Sums of squares for the gap of a 6-state chain with a matrix-product ground state

On an infinite chain with the states |0⟩, |1⟩, |2⟩, |3⟩, |4⟩, |5⟩, Ω has amplitudes ⋯A(s₁)A(s₂)⋯, where
A(0) = [[1,0,0], [0,2,0], [0,0,1]]
A(1) = [[0,0,1], [0,0,0], [0,0,0]]
A(2) = [[0,0,0], [0,0,0], [0,1,0]]
A(3) = [[0,0,0], [2,0,0], [0,1,0]]
A(4) = [[0,1,0], [0,0,2], [0,0,0]]
A(5) = [[0,0,0], [0,0,0], [2,0,0]]
In H = Σhᵢ, each h projects 2 adjacent sites on the kernel of their density matrix in Ω. Bound the bulk gap Δ.

All bounds are rounded outwards (lower ones down, upper ones up). The percentage width comes from the printed bounds, as does the factor after “at least”, which is rounded down.

The entries of A(s₁)A(s₂) give the 2-site states that occur in Ω:
(1,1): |00⟩ + 2|15⟩ + 2|43⟩
(1,2): |04⟩ + |12⟩ + |13⟩ + 2|40⟩
(1,3): |01⟩ + |10⟩ + 2|44⟩
(2,1): 4|03⟩ + 2|30⟩ + 4|45⟩
(2,2): 4|00⟩ + 2|34⟩ + 2|42⟩ + 2|43⟩
(2,3): 4|04⟩ + 2|31⟩ + 2|40⟩
(3,1): 2|05⟩ + 2|23⟩ + 2|33⟩ + 2|50⟩
(3,2): |02⟩ + |03⟩ + 2|20⟩ + 2|30⟩ + 2|54⟩
(3,3): |00⟩ + 2|24⟩ + 2|34⟩ + 2|51⟩
They span 9 of 36 dimensions. Products of length 2 span all 3×3 matrices and 3 sites have exactly 9 zero-energy states. So on any longer stretch those differ only by their end indices, and Ω is the infinite chain's only one. The range of h, split into the parts P that it does not mix, is the orthogonal complement, spanned by these orthogonal vectors (squared norms in brackets):
P₁: φ₁ = |11⟩ (1); φ₂ = |14⟩ (1); φ₃ = |21⟩ (1); φ₄ = |22⟩ (1); φ₅ = |25⟩ (1); φ₆ = |32⟩ (1); φ₇ = |35⟩ (1); φ₈ = |41⟩ (1); φ₉ = |52⟩ (1); φ₁₀ = |53⟩ (1); φ₁₁ = |55⟩ (1)
P₂: φ₁₂ = |24⟩ − |51⟩ (2); φ₁₃ = |15⟩ + |42⟩ − |43⟩ (3); φ₁₄ = 2|00⟩ + |15⟩ − |24⟩ + |34⟩ − 3|42⟩ − 2|43⟩ − |51⟩ (21); φ₁₅ = 20|00⟩ − 4|15⟩ + 11|24⟩ − 32|34⟩ − 2|42⟩ − 6|43⟩ + 11|51⟩ (1722)
P₃: φ₁₆ = |01⟩ − |10⟩ (2); φ₁₇ = |01⟩ + |10⟩ − |44⟩ (3)
P₄: φ₁₈ = |20⟩ − |54⟩ (2); φ₁₉ = |02⟩ − |03⟩ + |45⟩ (3); φ₂₀ = 3|02⟩ + |03⟩ − 2|20⟩ + 2|30⟩ − 2|45⟩ − 2|54⟩ (26); φ₂₁ = 32|02⟩ + 28|03⟩ + 9|20⟩ − 48|30⟩ − 4|45⟩ + 9|54⟩ (4290)
P₅: φ₂₂ = |12⟩ − |13⟩ (2); φ₂₃ = |12⟩ + |13⟩ + |31⟩ − |40⟩ (4); φ₂₄ = 4|04⟩ + |12⟩ + |13⟩ − 5|31⟩ − 3|40⟩ (52)
P₆: φ₂₅ = |05⟩ − |23⟩ (2); φ₂₆ = |33⟩ − |50⟩ (2); φ₂₇ = |05⟩ + |23⟩ − |33⟩ − |50⟩ (4)

The transfer map E(X) = ΣA(s)XA(s)ᵀ is [[1,1,1], [4,4,4], [4,2,1]] on X₁₁,X₂₂,X₃₃, [[2,2], [2,2]] on X₁₂,X₂₃ (likewise transposed) and 1 on X₁₃ (likewise transposed). From (x + 1)x³(x − 1)²(x − 4)²(x − 7) = 0 its top eigenvalue is λ = 7, with left eigenvector L = diag(10, 8, 7) and right R = diag(1, 4, 2). The next in modulus is 4, so the correlation length is 1.79.

Upper bound. Superpose, with phases zˣ = e^(ikx), the states in which site x has B in place of A, where B(0) = 2e₂₁ + e₃₂, B(1) = e₁₂ + 2e₂₃, B(2) = 0, B(3) = 0, B(4) = 4e₂₂, B(5) = 0 in matrix units eᵢⱼ. A term of H feels only the copies with B under it, and each φ with N ≠ 0 contributes:
φ | N = ⟨φ|BA + zAB⟩ | tr(N†LNR)/‖φ‖²
φ₂ | 2e₁₃ | 80
φ₃ | 2ze₃₃ | 56
φ₈ | 2ze₁₃ | 80
φ₁₂ | 2ze₃₂ | 56
φ₁₃ | −4e₂₁ | 128/3
φ₁₄ | (−8+8z)e₂₁ + 4e₃₂ | 1472/21 − (1024/21) cos k
φ₁₅ | (−24+80z)e₂₁ + (40−42z)e₃₂ | 25000/287 − (20800/287) cos k
φ₁₆ | −2e₁₂ + 4ze₂₃ | 208
φ₁₇ | (2−2z)e₁₂ + (−4+4z)e₂₃ | 832/3 − (832/3) cos k
φ₁₈ | 2ze₃₁ | 14
φ₁₉ | −2e₃₁ | 28/3
φ₂₀ | 2e₃₁ | 14/13
φ₂₁ | (56−78z)e₃₁ | 6454/429 − (784/55) cos k
φ₂₂ | −2e₁₁ | 20
φ₂₃ | (2−2z)e₁₁ − 4e₂₂ + 2ze₃₃ | 162 − 20 cos k
φ₂₄ | (2−6z)e₁₁ + (−12+16z)e₂₂ + (8−10z)e₃₃ | 298 − 284 cos k
The sum 1476.7 − 716.82 cos k, over λ²tr(LR) = 2744, is the energy per site: 0.2769 at k = 0. Copies 0,1,2,3 sites apart overlap by 169/98, 169/343, 0.353, 0.202, and the Fourier sum of all overlaps is the squared norm per site, 61/14. So Δ ≤ 0.0636. The single mode Σₓe^(ikx)(Oₓ − ⟨O⟩)Ω with O = |0⟩⟨3| and k = 0 gives 0.347. Optimizing B on 1, 2 sites (45, 270 parameters, 0.2 s) gives Δ ≤ 0.0609, 0.0559 at k = 0.

Lower bounds. Let εₘ be the least nonzero level of m consecutive terms with open ends. Terms more than 1 apart commute, so their products are ≥ 0, and ‖h‖ ≤ 1. Squaring the block and adding its translates, as Knabe did, then gives Δ ≥ (mεₘ − 1)/(m − 1), which no length below makes positive. More flexibly, a semidefinite program makes Σᵢⱼhᵢhⱼ/(m − |i − j|) − γΣhᵢ/m + Y⊗1 − 1⊗Y ≥ 0 on the block, where Y acts on the excited states of m − 1 terms, within each class of strings that they connect. Over all translates Y cancels and only distant products are missing, so H² ≥ γH and Δ ≥ γ.
m | largest matrix | εₘ ≥ | unknowns in Y | γ | seconds
2 | 35 | 0.1658 | 46 | fails (≈ −0.27) | 0.1
3 | 182 | 0.1207 | 2325 | 0.0419 | 9.8

What mattered at m = 3. Each version of that inequality is limited by a worst block state (uncertified), whose products at distance 0, 1, … add up to about the best γ, in units of its energy. With Y = 0 it has 19, 51, 30% of its energy on successive terms, whereas Y forces equal shares.
version | % of its energy in the leading parts of h | products by distance | γ
Y = 0 | P₁: 46, P₃: 22, P₅: 17, P₂: 13, the rest: 2 | 1.000, −1.326, 0.028 | none
no products beyond distance 1 | P₁: 29, P₄: 24, P₂: 17, P₆: 13, the rest: 17 | 1.000, −1.090 | none
full | P₁: 34, P₃: 21, P₅: 18, P₂: 15, the rest: 12 | 1.0000, −1.0069, 0.0488 | 0.0419
The best trial state puts 34, 15, 27, 3, 21, <1% of its energy in P₁, P₂, P₃, P₄, P₅, P₆.

So 0.0419 ≤ Δ ≤ 0.0559, a width of 25% of the upper bound. The level ε₃ exceeds Δ by a factor of at least 2.1. A ring of 5 sites has gap 0.0523 (uncertified).